Ising model on the checkerboard lattice, with J₁, J₂, J₂′, J₄, J₅ and J₅′

The infinite checkerboard lattice consists of the integer points (x, y) with x + y odd, with metric R² = x² + y². Only symmetries that also keep the grid of points with x and y both even count. Each site has a spin σ = ±1, and H = Σ J σᵢσⱼ, counting each pair once, with couplings labelled by symmetry class.

class | R² | example | pairs per site
1 | 2 | (1,0) to (0,1) | 2
2 | 4 | (−1,0) to (1,0) | 1
2′ | 4 | (0,1) to (2,1) | 1
4 | 10 | (3,0) to (0,1) | 4
5 | 16 | (−3,0) to (1,0) | 1
5′ | 16 | (0,1) to (4,1) | 1

Bound the ground-state energy per site, E₀, for (J₁, J₂, J₂′, J₄, J₅, J₅′) = (3, 1, 2, −1, 1, 1), (−4, −1, 1, 1, 1, 1), (8, −6, 6, −5, −6, −8), (12, 7, 12, 2, −7, −8), (5, 4, 3, 1, −2, 2), (8, 6, 9, 2, 4, −7), (3, 3, 3, 1, 1, 2) and (10, −2, 6, −3, −2, −2).

With spatial averages C = ⟨σᵢσⱼ⟩, the energy per site is E = 2J₁C₁ + J₂C₂ + J₂′C₂′ + 4J₄C₄ + J₅C₅ + J₅′C₅′. An inequality that holds in every state of a small cluster can be averaged over all the cluster's symmetry images. That makes it a linear constraint on these moments in any configuration, periodic or not. Below, a, b, c, … are the values on a cluster's sites, in order, and brackets give the classes of their pairs. Each step adds a constraint that the last optimum violates, and minimizes E again. The steps were picked from a wider search, with the final certificate known.

For (3, 1, 2, −1, 1, 1), E = 6C₁ + C₂ + 2C₂′ − 4C₄ + C₅ + C₅′. Term by term, E ≥ −15 at the moments (C₁, C₂, C₂′, C₄, C₅, C₅′) = (−1, −1, −1, 1, −1, −1).
On the straight row a (−2,1), b (0,1), c (2,1) [ab, bc in class 2′; ac in 5′], ⟨(a+b+c)²⟩ = 3 + 4C₂′ + 2C₅′ ≥ 1, as the sum is odd, so L₁ = 1 + 2C₂′ + C₅′ ≥ 0. It was −2 at the last optimum; now linear programming gives E ≥ −13 at (−1, −1, −1, 1, −1, 1).
On the triangle a (0,−1), b (3,0), c (0,1) [ac in 2; ab, bc in 4], (a−b+c)² ≥ 1 gives L₂ = 1 + C₂ − 2C₄ ≥ 0. It was −2; now E ≥ −11 at (−1, 1, −1, 1, −1, 1).
On (1,0), (3,0), (0,1) [ac in 1; ab in 2; bc in 4], (a−b+c)² ≥ 1 gives L₃ = 1 + C₁ − C₂ − C₄ ≥ 0. It was −2; now E ≥ −29/3 at (−1, −1/3, −1, 1/3, −1, 1).
On (−1,0), (1,0), (0,1) [ac, bc in 1; ab in 2], (a+b+c)² ≥ 1 gives L₄ = 1 + 2C₁ + C₂ ≥ 0. It was −4/3; now E ≥ −7 at (−1/2, 0, −1, 1/2, −1, 1).
The certificate is E + 7 = L₁ + L₂ + 2L₃ + 2L₄ + (1 + C₅), in which no term is negative. From above, a search of periodic cells suggests σ = −1 only where 3x + y ≡ 1, 3 mod 8 (8-site cell). Per cell 12 of 16, 4 of 8, 4 of 8, 8 of 32, 8 of 8 and 8 of 8 pairs are antiparallel, and the moments are (−1/2, 0, 0, 1/2, −1, −1), so E₀ = −7.
Relative to the ordering energy (a uniformly random configuration’s energy minus this one’s), 7, the gap went 114%, 86%, 57%, 38%, 0, and dropping one constraint reopens it to 29% (L₁), 19% (L₂), 57% (L₃) or 38% (L₄). The simpler choice of σ = −1 only where x − y ≡ 1 mod 4 (4-site √2×√2 cell) has moments (0, −1, −1, 0, 1, 1), so the certificate's nonzero terms are L₃ = 2 and 1 + C₅ = 2, and it lies 2·2 + 2 = 6 above the lower bound.

For (−4, −1, 1, 1, 1, 1), E = −8C₁ − C₂ + C₂′ + 4C₄ + C₅ + C₅′. With L₁ to L₄, E ≥ −15 at (1, 1, 0, −1, −1, −1).
On the sites of L₃, (b+c−a)² ≥ 1 gives L₅ = 1 − C₁ − C₂ + C₄ ≥ 0. It was −2; now E ≥ −13 at (1, −1, 0, −1, −1, −1).
On the sites of L₄, (a+b−c)² ≥ 1 gives L₆ = 1 − 2C₁ + C₂ ≥ 0. It was −2; now E ≥ −25/3 at (1/3, −1/3, 0, −1, −1, −1).
On (−1,0), (1,0), (3,0) [ab, bc in 2; ac in 5], (a+b+c)² ≥ 1 gives L₇ = 1 + 2C₂ + C₅ ≥ 0. It was −2/3; now E ≥ −8 at (1/2, 0, 0, −1/2, −1, −1).
The certificate is E + 8 = (1/2)L₁ + 4L₅ + 2L₆ + (1/2)L₇ + (1/2)(1 + C₅) + (1/2)(1 + C₅′). Take σ = −1 only where x − y ≡ 1, 3 mod 8 (8-site cell). Per cell 4 of 16, 4 of 8, 4 of 8, 24 of 32, 8 of 8 and 8 of 8 pairs are antiparallel, which matches the optimum, so E₀ = −8.
Relative to the ordering energy, 8, the gap went 88%, 63%, 4.2%, 0, and dropping one constraint reopens it to 13% (L₁), 88% (L₅), 38% (L₆) or 4.2% (L₇). As C₂ = (1/2)L₇ − (1/2)(1 + C₅), any configuration within ε of E₀ has −ε ≤ C₂ ≤ ε.

For (8, −6, 6, −5, −6, −8), E = 16C₁ − 6C₂ + 6C₂′ − 20C₄ − 6C₅ − 8C₅′. With L₁ to L₇, E ≥ −38 at (−1/2, 0, −1, 1/2, 1, 1).
On (1,0), (0,1), (4,1) [ab in 1; ac in 4; bc in 5′], (a+b−c)² ≥ 1 gives L₈ = 1 + C₁ − C₄ − C₅′ ≥ 0. It was −1; now E ≥ −30 at (1, 1, −1, 1, 1, 1).
On (1,0), (0,1), (2,1) [ab, ac in 1; bc in 2′], (b+c−a)² ≥ 1 gives L₉ = 1 − 2C₁ + C₂′ ≥ 0. It was −2; now E ≥ −198/7 at (1/7, 3/7, −5/7, 5/7, 1, 3/7).
On (−3,0), (1,0), (0,1) [bc in 1; ac in 4; ab in 5], (b+c−a)² ≥ 1 gives L₁₀ = 1 + C₁ − C₄ − C₅ ≥ 0. It was −4/7; now E ≥ −26 at (0, 1, −1, 0, 1, 1).
The certificate is E + 26 = 2L₁ + 6L₃ + 10L₈ + 2L₉ + 4L₁₀ + 2(1 − C₅). Take σ = −1 only at (1,0), (3,0), (0,1), (0,3), with periods (4,0), (0,4) (8-site 2×2 cell). Per cell 8 of 16, 0 of 8, 8 of 8, 16 of 32, 0 of 8 and 0 of 8 pairs are antiparallel, which matches the optimum, so E₀ = −26.
Relative to the ordering energy, 26, the gap went 46%, 15%, 8.8%, 0, and dropping one constraint reopens it to 12% (L₃), 23% (L₈), 15% (L₉) or 8.8% (L₁₀). Dropping just L₁ costs nothing. For general couplings the multipliers are (J₁ + J₂′ + 2J₄)/2 on L₁, −J₂ on L₃, (J₁ + J₂′ + 2J₄ − 2J₅′)/2 on L₈, −J₁ − 2J₄ on L₉, (2J₂ + 2J₅′ − J₁ − J₂′ − 10J₄)/2 on L₁₀ and (J₁ − 2J₂ + J₂′ + 10J₄ − 2J₅ − 2J₅′)/2 on (1 − C₅). Varying J₅′ alone, the proof holds for −12 ≤ J₅′ ≤ −6.

For (12, 7, 12, 2, −7, −8), E = 24C₁ + 7C₂ + 12C₂′ + 8C₄ − 7C₅ − 8C₅′. With L₁ to L₁₀, E ≥ −52 at (−1, 1, −1, −1, 1, 1).
On (1,0), (−2,1), (1,2) [ac in 2′; ab, bc in 4], (a+b+c)² ≥ 1 gives L₁₁ = 1 + C₂′ + 2C₄ ≥ 0. It was −2; now E ≥ −34 at (0, −1, −1, 0, 1, 1).
The certificate is E + 34 = (3/2)L₁ + 7L₄ + (19/2)L₈ + (1/2)L₁₀ + 9L₁₁ + (13/2)(1 − C₅). Take σ = −1 only where x − y ≡ 1 mod 4 (4-site √2×√2 cell). Per cell 4 of 8, 4 of 4, 4 of 4, 8 of 16, 0 of 4 and 0 of 4 pairs are antiparallel, which matches the optimum, so E₀ = −34.
Relative to the ordering energy, 34, the gap went 53%, 0, and dropping one constraint reopens it to 24% (L₄), 5.9% (L₈), 0.84% (L₁₀) or 53% (L₁₁). Dropping just L₁ costs nothing. For general couplings the multipliers are (J₂ + J₂′ − J₁ − 2J₄)/2 on L₁, J₂ on L₄, (J₂ + J₂′ − J₁ − 2J₄ − 2J₅′)/2 on L₈, (5J₁ − 5J₂ − J₂′ + 2J₄ + 2J₅′)/2 on L₁₀, J₁ − J₂ + 2J₄ on L₁₁ and (5J₂ + J₂′ − 5J₁ − 2J₄ − 2J₅ − 2J₅′)/2 on (1 − C₅). Varying J₂ alone, the proof holds for 22/5 ≤ J₂ ≤ 36/5.

For (5, 4, 3, 1, −2, 2), E = 10C₁ + 4C₂ + 3C₂′ + 4C₄ − 2C₅ + 2C₅′. With L₁ to L₁₁, E ≥ −11 at (−1, 1, 1, −1, 1, −1).
On the sites of L₈, (a+b+c)² ≥ 1 gives L₁₂ = 1 + C₁ + C₄ + C₅′ ≥ 0. It was −2; now E ≥ −29/3 at (−1/3, −1/3, −1/3, −1/3, 1, −1/3).
On a (−1,0), b (1,0), c (−2,1), d (0,1), e (2,1) [ac, ad, bd, be in 1; ab in 2; cd, de in 2′; ae, bc in 4; ce in 5′], ⟨(a+b+c+d+e)²⟩ = 5 + 8C₁ + 2C₂ + 4C₂′ + 4C₄ + 2C₅′ ≥ 1, so L₁₃ = 2 + 4C₁ + C₂ + 2C₂′ + 2C₄ + C₅′ ≥ 0. It was −4/3; now E ≥ −25/3 at (0, −1, 1/3, −2/3, 1, −1/3).
On the sites of L₁₀, (a−b+c)² ≥ 1 gives L₁₄ = 1 − C₁ + C₄ − C₅ ≥ 0. It was −2/3; now E ≥ −8 at (0, −1, 0, 0, 1, −1).
The certificate is E + 8 = 2L₄ + (1/2)L₁₂ + (3/2)L₁₃ + (1/2)L₁₄ + (1/2)(1 + C₂) + (3/2)(1 − C₅). Take σ = −1 only at (−1,−2), (3,−2), (−2,−1), (4,−1), (1,0), (5,0), (0,1), (2,1), (1,2), (5,2), (−2,3), (4,3), (−1,4), (3,4), (0,5), (2,5), with periods (8,0), (0,8) (32-site 4×4 cell). Per cell 32 of 64, 32 of 32, 16 of 32, 64 of 128, 0 of 32 and 32 of 32 pairs are antiparallel, which matches the optimum, so E₀ = −8.
Relative to the ordering energy, 8, the gap went 38%, 21%, 4.2%, 0, and dropping one constraint reopens it to 29% (L₄), 21% (L₁₃) or 4.2% (L₁₄). Dropping just L₁₂ costs nothing. For general couplings the multipliers are J₁ − J₂′ + 2J₄ − J₅′ on L₄, (2J₅′ − J₂′)/2 on L₁₂, J₂′/2 on L₁₃, (8J₄ − J₂′ − 2J₅′)/2 on L₁₄, (2J₂ + J₂′ + 2J₅′ − 2J₁ − 4J₄)/2 on (1 + C₂) and (J₂′ − 8J₄ − 2J₅ + 2J₅′)/2 on (1 − C₅). Varying J₂′ alone, the proof holds for 2 ≤ J₂′ ≤ 4. Below 2 the structure is beaten by σ = −1 only where x ≡ 0 mod 2 (2-site cell), with moments (−1, 1, 1, −1, 1, 1). Above 4 it is beaten by σ = −1 only where x − y ≡ 1 mod 4 (4-site √2×√2 cell), with moments (0, −1, −1, 0, 1, 1).

For (8, 6, 9, 2, 4, −7), E = 16C₁ + 6C₂ + 9C₂′ + 8C₄ + 4C₅ − 7C₅′. With L₁ to L₁₄, E ≥ −23 at (−1/2, 0, 0, −1/2, −1, 1).
On the sites of L₁₀, (a+b+c)² ≥ 1 gives L₁₅ = 1 + C₁ + C₄ + C₅ ≥ 0. It was −1; now E ≥ −536/25 at (−1/5, −3/25, −23/25, −1/25, −19/25, 21/25).
On the sites of L₉, (a+b+c)² ≥ 1 gives L₁₆ = 1 + 2C₁ + C₂′ ≥ 0. It was −8/25; now E ≥ −64/3 at (−1/3, −1/3, −1/3, −1/3, −1/3, 1).
On a (−1,0), b (1,0), c (3,0), d (0,1), e (2,1) [ad, bd, be, ce in 1; ab, bc in 2; de in 2′; ae, cd in 4; ac in 5], ⟨(a+b+c+d+e)²⟩ = 5 + 8C₁ + 4C₂ + 2C₂′ + 4C₄ + 2C₅ ≥ 1, so L₁₇ = 2 + 4C₁ + 2C₂ + C₂′ + 2C₄ + C₅ ≥ 0. It was −4/3; now E ≥ −20 at (0, 0, −1, 0, −1, 1).
The certificate is E + 20 = L₁₁ + 2L₁₆ + 3L₁₇ + 3(1 + C₂′) + (1 + C₅) + 7(1 − C₅′). Take σ = −1 only at (3,−2), (5,−2), (0,−1), (4,−1), (−1,0), (1,0), (0,1), (4,1), (3,2), (5,2), (−2,3), (2,3), (−1,4), (1,4), (−2,5), (2,5), with periods (8,0), (0,8) (32-site 4×4 cell). Per cell 32 of 64, 16 of 32, 32 of 32, 64 of 128, 32 of 32 and 0 of 32 pairs are antiparallel, which matches the optimum, so E₀ = −20.
Relative to the ordering energy, 20, the gap went 15%, 7.2%, 6.7%, 0, and dropping one constraint reopens it to 3.3% (L₁₁) or 6.7% (L₁₇). Dropping just L₁₆ costs nothing. As C₁ = (1/2)L₁₆ − (1/2)(1 + C₂′), any configuration within ε of E₀ has −(1/6)ε ≤ C₁ ≤ (1/4)ε.

For (3, 3, 3, 1, 1, 2), E = 6C₁ + 3C₂ + 3C₂′ + 4C₄ + C₅ + 2C₅′. With L₁ to L₁₇, E ≥ −23/5 at (0, −1/5, −1/5, −2/5, −3/5, −3/5).
On a (0,−1), b (−1,0), c (1,0), d (−2,1), e (0,1), f (2,1), g (−1,2), k (1,2), add these lines, whose means follow the arrows:
  2(bd + cf + dg + fk) + be + ce + eg + ek → 12C₁
  bc + gk → 2C₂
  2(de + ef) + bg + ck → 6C₂′
  2(bf + cd + dk + fg) → 8C₄
  5df → 5C₅′
  bk + cg − (ad + af) → 0, in a further class 3, with R² = 8
Over 2⁸ states the least sum is −7, so L₁₈ = 7 + 12C₁ + 2C₂ + 6C₂′ + 8C₄ + 5C₅′ ≥ 0. It was −4/5; now E ≥ −13/3 at (0, −11/15, 1/15, −8/15, 7/15, −1/3).
The certificate is E + 13/3 = (5/6)L₇ + (1/6)L₁₁ + (1/3)L₁₃ + (1/6)L₁₇ + (1/3)L₁₈. Take σ = −1 only where 2x + y ≡ 0, 1, 4 mod 6 (6-site cell). Per cell 6 of 12, 4 of 6, 4 of 6, 16 of 24, 4 of 6 and 4 of 6 pairs are antiparallel, and the moments are (0, −1/3, −1/3, −1/3, −1/3, −1/3), so E₀ = −13/3.
Relative to the ordering energy, 13/3, the gap went 6.2%, 0, and dropping one constraint reopens it to 15% (L₇), 3.8% (L₁₁), 3.1% (L₁₃), 3.8% (L₁₇) or 6.2% (L₁₈). The simpler choice of σ = −1 only where x − y ≡ 1 mod 4 (4-site √2×√2 cell) has moments (0, −1, −1, 0, 1, 1), so the certificate's nonzero term is L₁₈ = 4, and it lies (1/3)·4 = 4/3 above the lower bound.

For (10, −2, 6, −3, −2, −2), E = 20C₁ − 2C₂ + 6C₂′ − 12C₄ − 2C₅ − 2C₅′. With L₁ to L₁₈, E ≥ −16 at (−1/2, 0, 0, 1/2, 0, 0).
On a (1,0), b (−2,1), c (0,1), d (2,1), e (1,2) [ac, ad, ce, de in 1; ae, bc, cd in 2′; ab, be in 4; bd in 5′], ⟨(a−b+c+d+e)²⟩ = 5 + 8C₁ + 2C₂′ − 4C₄ − 2C₅′ ≥ 1, so L₁₉ = 2 + 4C₁ + C₂′ − 2C₄ − C₅′ ≥ 0. It was −1; now E ≥ −14 at (−1/2, 0, 0, 1/2, 0, −1).
On a (0,−1), b (2,−1), c (−1,0), d (3,0), e (0,1), f (2,1), g (1,2), add:
  2(eg + fg) + ce + df → 6C₁
  −(ae + bf) → −2C₂
  ab + ef → 2C₂′
  −(ad + bc) − 2(ag + bg) → −6C₄
  −cd → −C₅
  cg + dg − (af + be) → 0, in class 3
Over 2⁷ states the least sum is −5, so L₂₀ = 5 + 6C₁ − 2C₂ + 2C₂′ − 6C₄ − C₅ ≥ 0. It was −1; now E ≥ −64/5 at (−3/5, 1/5, 1/5, 1/5, 1/5, −3/5).
On a (0,−1), b (2,−1), c (−1,0), d (1,0), e (3,0), f (−2,1), g (0,1), k (−1,2), l (1,2), m (0,3), add:
  2(ac + cg) + ad + bd + be + cf + dg + fk + gk + gl + km + lm → 14C₁
  −de → −C₂
  ab + ck → 2C₂′
  −(ak + bl + cm + fl) − 2(ae + al + bc + eg) → −12C₄
  −2am − 3ce → −5C₅
  af − bg → 0, in class 3
  em − bk → 0, in a further class 6, with R² = 18
Over 2¹⁰ states the least sum is −10, so L₂₁ = 10 + 14C₁ − C₂ + 2C₂′ − 12C₄ − 5C₅ ≥ 0. It was −8/5; now E ≥ −112/9 at (−5/9, 1/9, 1/9, 1/3, −1/3, −7/9).
The certificate is E + 112/9 = (16/9)L₁₆ + 2L₁₉ + (8/9)L₂₀ + (2/9)L₂₁. Take σ = −1 only at (2,−1), (−1,0), (1,0), (3,0), (0,1), (3,2), (0,3), (2,3), (−1,4), with periods (6,0), (0,6) (18-site 3×3 cell). Per cell 24 of 36, 8 of 18, 12 of 18, 24 of 72, 8 of 18 and 12 of 18 pairs are antiparallel, and the moments are (−1/3, 1/9, −1/3, 1/3, 1/9, −1/3), so E₀ = −112/9.
Relative to the ordering energy, 112/9, the gap went 29%, 13%, 2.9%, 0, and dropping one constraint reopens it to 3.8% (L₁₆), 14% (L₁₉), 2.9% (L₂₀) or 2.9% (L₂₁). The simpler choice of σ = −1 only where 3x + y ≡ 1, 3 mod 8 (8-site cell) has moments (−1/2, 0, 0, 1/2, −1, −1), so the certificate's nonzero term is L₂₁ = 2, and it lies (2/9)·2 = 4/9 above the lower bound.

The searches whose results were kept took 0.7 s.